Casimir bounds for V₁₄ as a rhombic dodecahedron

Sites 1, 3, 5, 7, 9, 11, 13, 14 are V⁴⁺ (s = 1/2); sites 2, 4, 6, 8, 10, 12 are V³⁺ (s = 1). H = Σ J Sᵢ·Sⱼ over 24 bonds (model values, cm⁻¹):
J = 40 on the path 1–2–…–13, 1–4, 1–6, 2–7, 2–13, 3–12, 4–11, 5–10, 6–9, 8–13, 8–14, 10–14, 12–14
Bound E₀, the lowest of its 186,624 energies, by splitting H into solvable pieces.

Bounds, including those in the coupled state's steps, are rounded outwards (lower ones down, upper ones up). Gaps, the slack and its shares come from the printed numbers.

If H is a sum of pieces, E₀ is at least the sum of their lowest eigenvalues. S(A) sums the spins on the sites A, so S(A)² = Σ s(s+1) + 2Σ Sᵢ·Sⱼ. Two such spins of sizes a and b, coupled to c (written a ⊗ b → c), have S(A)·S(B) = [c(c+1) − a(a+1) − b(b+1)]/2. Images are under the 48 symmetries generated by (3 7)(4 6)(8 12)(9 11), (2 4)(5 7)(8 10)(11 13) and (1 3 13 7)(4 12 8 6)(5 11 14 9).

Minimizing each bond, E₀ ≥ −24×40×(1/2)×(1 + 1) = −960. That would need S₁·S(2,4,6) = −3×1 = −3, below its minimum −2.

A star is a site with some of its neighbours. A linear program shares the couplings among stars:
  40 S₁·S(2,4,6) ≥ −40×(1/2)×(3 + 1) = −80 [8 images]
So E₀ ≥ −8×80 = −640. Bicliques such as S(1,3)·S(2,4) gain nothing.

Any state's mean energy bounds E₀ from above. A collinear state with 2, 4, 6, 8, 10, 12 down satisfies every bond and gives −24×20 = −480. In a coupled state Sᵢ acts as gᵢS(A) (projection theorem), with g = 1 at first. Joining A to B adds the energy K times the product S(A)·S(B), where K = Σ J gᵢgⱼ over the bonds between them:
  Align S(1,3,7,13) to 2: g = 1/4.
  Align S(5,11) to 1: g = 1/2.
  Align S(8,10,12) to 3: g = 1/3.
  S(8,10,12) with S₁₄, 3 ⊗ 1/2 → 5/2: product (8.75 − 12 − 0.75)/2 = −2, K = 3×40×(1/3) = 40, energy −80; g scales by (12 − 2)/8.75 = 8/7 and −1/7.
  S₆ with S(8,10,12,14), 1 ⊗ 5/2 → 7/2: product (15.75 − 2 − 8.75)/2 = 2.5, K = 0, energy 0; g scales by (2 + 2.5)/15.75 = 2/7 and 5/7.
  S(6,8,10,12,14) with S₉, 7/2 ⊗ 1/2 → 3: product (12 − 15.75 − 0.75)/2 = −2.25, K = 40×(2/7) + 2×40×(40/147) = 4880/147, energy −3660/49; g scales by (15.75 − 2.25)/12 = 9/8 and −1/8.
  S₄ with S(6,8,9,10,12,14), 1 ⊗ 3 → 4: product (20 − 2 − 12)/2 = 3, K = 0, energy 0; g scales by (2 + 3)/20 = 1/4 and 3/4.
  S(4,6,8,9,10,12,14) with S(5,11), 4 ⊗ 1 → 3: product (12 − 20 − 2)/2 = −5, K = 2×40×(1/4)×(1/2) + 40×(27/112)×(1/2) + 3×40×(45/196)×(1/2) = 5605/196, energy < −142.9846; g scales by (20 − 5)/12 = 5/4 and −1/4.
  S₂ with S(4,5,6,8…12,14), 1 ⊗ 3 → 4: product (20 − 2 − 12)/2 = 3, K = 0, energy 0; g scales by (2 + 3)/20 = 1/4 and 3/4.
  S(1,3,7,13) with S(2,4,5,6,8…12,14), 2 ⊗ 4 → 2: product (6 − 6 − 20)/2 = −10, K = 4×40×(1/4)×(1/4) + 2×40×(15/64)×(1/4) + 2×40×(405/1792)×(1/4) + 4×40×(675/3136)×(1/4) > 27.817283, energy < −278.1728.
So E₀ ≤ −80 − 3660/49 − 142.9846 − 278.1728 < −575.85, with S = 2.

method | certified E₀ | relative gap to −616.69
24 bonds | ≥ −960.00 | 56%
+ 98 stars | ≥ −640.00 | 3.8%
+ 12 bicliques | ≥ −640.00 | 3.8%
+ mixtures of S(A)², S(B)², S(A)·S(B) on pairs, ≤ 6 connected sites, stars or bicliques (<0.1 s) | ≥ −640.00 | 3.8%
SDP, ⟨O†O⟩ ≥ 0 for O linear in the spins (7 moments, <0.1 s) | ≥ −1175.76 | 91%
SDP, O quadratic (120 moments, 0.2 s) | ≥ −620.91 | 0.68%
collinear | ≤ −480.00 | 22%
coupled | ≤ −575.85 | 6.6%
matrix-product state (80 multiplets kept, S = 2, 3 s) | ≤ −616.69 | 0

Uncertified ⟨Sᵢ·Sⱼ⟩, averaged over images, in the matrix-product state (coupled state in brackets): −0.642 (−0.600) on 1–2. The last split's slack, −616.69 + 640 = 23.31, divides among its pieces by how far their means in that state (from unrounded correlations) exceed their minima:
piece | mean | minimum | share with images
40 S₁·S(2,4,6) | −77.09 | −80 | 100%